Anticommutation bounds for the XY model on a 10-site fragment of the face-centred cubic lattice

With Pauli matrices X, Y, Z on 10 sites, H is the sum of
4XᵢXⱼ + YᵢYⱼ on i–j = 1–3, 2–3, 2–6, 2–7, 2–8, 3–4, 3–7, 3–8, 3–9, 4–5, 4–8, 4–9, 5–9, 6–7, 7–8, 8–9, 8–10
Bound its lowest eigenvalue E₀.

Bounds, including those on the stars' eigenvalues, are rounded outwards (lower ones down, upper ones up). Percentages come from the printed bounds.

The 34 terms alone give E₀ ≥ −17×4 − 17×1 = −85. If strings P anticommute in pairs, (Σ cP)² = Σ c². Split H into such groups, and add up their minima:
  4X₁X₃ + Y₃Y₇ ≥ −√17
  Y₁Y₃ + 4X₃X₇ ≥ −√17
  4X₂X₃ + Y₃Y₉ ≥ −√17
  Y₂Y₃ + 4X₂X₇ ≥ −√17
  4X₂X₆ + Y₆Y₇ ≥ −√17
  Y₂Y₆ + 4X₂X₈ ≥ −√17
  Y₂Y₇ + 4X₇X₈ ≥ −√17
  Y₂Y₈ + 4X₈X₉ ≥ −√17
  4X₃X₄ + Y₃Y₈ ≥ −√17
  Y₃Y₄ + 4X₃X₈ ≥ −√17
  4X₃X₉ + Y₄Y₉ ≥ −√17
  4X₄X₅ + Y₅Y₉ ≥ −√17
  Y₄Y₅ + 4X₅X₉ ≥ −√17
  4X₄X₈ + Y₈Y₁₀ ≥ −√17
  Y₄Y₈ + 4X₈X₁₀ ≥ −√17
  4X₄X₉ + Y₈Y₉ ≥ −√17
  4X₆X₇ + Y₇Y₈ ≥ −√17
So E₀ ≥ −17×√17 ≥ −70.093.

Or split H into stars, each with half of each of one site's bonds. Their lowest eigenvalues are at least −2.5 for {1,10}, −8.085 for {2,4,7,9}, −12.076 for {3,8} and −4.124 for {5,6}, so E₀ ≥ −69.74.

From above, take a stabilizer state with X₁X₃ = X₂X₃ = X₂X₆ = X₂X₈ = X₃X₄ = X₃X₇ = X₃X₉ = X₄X₅ = X₈X₁₀ = −1. Then X₄X₈ = X₂X₃·X₂X₈·X₃X₄ = −1, X₅X₉ = X₃X₄·X₃X₉·X₄X₅ = −1, X₆X₇ = X₂X₃·X₂X₆·X₃X₇ = −1, X₇X₈ = X₂X₃·X₂X₈·X₃X₇ = −1, X₈X₉ = X₂X₃·X₂X₈·X₃X₉ = −1, X₂X₇ = X₂X₃·X₃X₇ = +1 (frustrated), X₃X₈ = X₂X₃·X₂X₈ = +1 (frustrated) and X₄X₉ = X₃X₄·X₃X₉ = +1 (frustrated). The other 17 terms average 0, as each anticommutes with one of these (Y₁Y₃ with X₂X₃, Y₂Y₃ with X₁X₃, Y₂Y₆ with X₂X₃, Y₂Y₇ with X₂X₃, Y₂Y₈ with X₂X₃, Y₃Y₄ with X₁X₃, Y₃Y₇ with X₁X₃, Y₃Y₈ with X₁X₃, …). So E₀ ≤ −14×4 + 3×4 = −44.

Diagonalization certifies −44.59242 ≤ E₀ ≤ −44.59241. Relative to that upper bound, the groups are 57% off, the stars 56% and the stabilizer state 1.3%. A moment bound minimizes ⟨H⟩ requiring only ⟨O†O⟩ ≥ 0, for O in the span of 1 and:
  the 30 single Paulis (39 moments after symmetry): E₀ ≥ −55.001, 23% off
  the 34 terms, knowing only which anticommute (Lovász): E₀ ≥ −70.093, 57% off
  the terms, with their true products (72 moments): E₀ ≥ −45.186, 1.3% off
  + all strings on a site or bond (240 moments, 0.3 s): E₀ ≥ −44.683, 0.20% off
  + products of touching terms (467 moments, 2 s): E₀ ≥ −44.5932, 0.0018% off
  + products of any two terms (1124 moments, 55 s): E₀ ≥ −44.5925, <0.001% off

Uncertified means of each type of term:
term | Lovász | last relaxation | a ground state
XX | −0.970 | −0.639 | −0.639
YY | −0.243 | −0.068 | −0.068